Extended Bose–Hubbard model on the hexagonal diamond lattice at filling 1/3

Each site of the infinite hexagonal diamond lattice (puckered honeycomb layers, joined by axial bonds) holds any number of bosons, n = b†b. A site has 3 layer bonds and 1 axial bond.
H = −Σ_layer K_ij − ¼ Σ_axial K_ij + (1/3) Σ_layer n_i n_j + (1/12) Σ_axial n_i n_j + Σ u_i, with K_ij = b_i†b_j + h.c. and u = (5/2)n(n − 1).
Bound e, the lowest energy per site at mean density ⟨n⟩ = 1/3.

Bounds and percentage ranges are rounded outwards (lower ends down, upper ends up). Gaps and other percentages come from the printed numbers.

Anderson's bound writes H as a sum of overlapping cluster Hamiltonians h, each at least its lowest level. A chemical potential handles the density: replacing u by v = u + 3.25n shifts e by 13/12. Each h conserves N = Σ n, so small N can be diagonalized (levels at or near the minimum are rounded down, to certified floors). For the tail of large N, h is bounded by a sum of one-site floors, since ±K_ij ≤ n_i + n_j, and n_i n_j ≥ 0.
A layer bond has h = −K₁₂ + (1/3)n₁n₂ + (4/13)(v₁ + v₂). On |1, 1⟩, |2, 0⟩ (symmetrized) it is [7/3, −2; −2, 46/13]. For N = 0…2 the lowest levels are 0, −0.0001, 0.847. For whole n the floor is (10/13)n² − (10/13)n ≥ 0 on each end, so h ≥ 0 for all N.
An axial bond has 1/4 times the h of a layer bond.
So e ≥ −13/12 + 3/2 × (−0.0001) + 1/2 × (−0.0001) ≥ −1.084.

For the star of bonds around a site, let h be 0.54u + 1.19n at the centre, plus the mean of 0.43u + n − 1.5K + 0.5n n_centre over its 3 layer neighbours, plus 0.03u + 0.08n − 0.125K + (1/24)n n_centre for its axial neighbour. For N = 0…4 the lowest levels are 0, −0.2194, −0.2192, −0.135, 0.05, and none is below 0.320 from there to N = 7. For whole n the floor is 1.35n² − 1.785n ≥ 0.41n − 0.845 on the centre, (43/120)n² − 0.525n ≥ 0.41n − 173/300 on each of 3 tips and 0.075n² − 0.12n ≥ 0.41n − 0.92 on one tip, so h ≥ 0.41N − 3.495, which is at least −0.215 from N = 8 on. The stars add up to H with u replaced by u + 2.27n, so e ≥ −227/300 − 0.2194 ≥ −0.977.

Trial states bound e from above. The best Gutzwiller product of one-site states that was found has probabilities P(0), P(1), … ≈ 0.686, 0.295, 0.019, <0.001, … with |⟨b⟩| = 0.56. From its unrounded amplitudes, on-site energy 0.099, neighbours' interaction 0.0602 and hopping −1.0168 give e ≤ −0.857. Products of clusters of 2 sites, holding 1/3 of the layer bonds, give −0.866. Those of 4 sites, holding 1/2 of the layer bonds, give −0.872.

In the table, a cluster's bonds first have equal weights within a class, each with its share of its ends. Then each u, n, K_ij and n_i n_j gets its own weight. The chemical potential is optimized for every entry. Sectors up to the listed N are certified one by one, on symmetric states, which hold the lowest level by Perron–Frobenius. A double star is a bond and every bond that touches it. Gaps from the reweighted bounds to −0.872 are relative to T = 1.01, the size of the hopping energy in the cluster product.
clusters | sites | N ≤ | states in the largest sector | e ≥ (equal) | e ≥ (reweighted) | gap | seconds
bonds | 2, 2 | 24 | 13 | −1.084 | −1.084 | 21% | 0.2
stars | 5 | 7 | 95 | −0.978 | −0.976 | 10% | 0.2
hexagons | 6, 6 | 7 | 208 | −0.991 | −0.986 | 11% | 0.3
double stars | 8, 8 | 13 | 14058 | −0.961 | −0.944 | 7.1% | 5

Once averaged over the lattice's symmetries, a state has the same ⟨n⟩, ⟨u⟩ and ⟨K⟩ throughout each class, and reweighting exploits that. The optimum of the equally weighted double stars has these uncertified averages (leaving out a cluster whose bonds' best weights are nearly 0, where any missing share lies):
part | averages | its best share of the class's u or K
α: 2 sites of degree 4 | ⟨n⟩ = 0.31, ⟨u⟩ = 0.036 | 0.73
β: 4 sites of degree 1 | ⟨n⟩ = 0.28, ⟨u⟩ = 0.020 | 0.23
γ: 2 sites of degree 1 | ⟨n⟩ = 0.13, ⟨u⟩ = 0.006 | 0.04
1 layer bond α–α | ⟨K⟩ = 0.55 | 0.45
4 layer bonds α–β | ⟨K⟩ = 0.58 | 0.55
2 axial bonds α–γ | ⟨K⟩ = 0.39 | 0.99
After reweighting, ⟨u⟩ = 0.057 on sites, ⟨K⟩ = 0.64 on layer bonds and ⟨K⟩ = 0.58 on axial bonds. Leaving the weights of n, of u or of the bonds unoptimized gives −0.952, −0.951 or −0.960. With all weights free, also making equivalent sites agree on every P(n) up to n = 4 adds nothing visible. Thus −0.944 ≤ e ≤ −0.872, and the Gutzwiller bound is too high by 1.4% to 8.7% of T.

With the hopping scaled by s, using reweighted stars:
s | e ≥ | Gutzwiller e ≤ | its largest |⟨b⟩|
1/4 | −0.212 | −0.138 | 0.51
1/2 | −0.460 | −0.364 | 0.54
3/4 | −0.716 | −0.606 | 0.55
5/4 | −1.240 | −1.114 | 0.56
3/2 | −1.505 | −1.373 | 0.57
2 | −2.039 | −1.899 | 0.57
As e is concave in s, the true hopping energy at s = 1 is at least (−2.039 + 0.872)/1 = −1.167 and at most (−0.872 + 0.212)/0.75 = −0.88.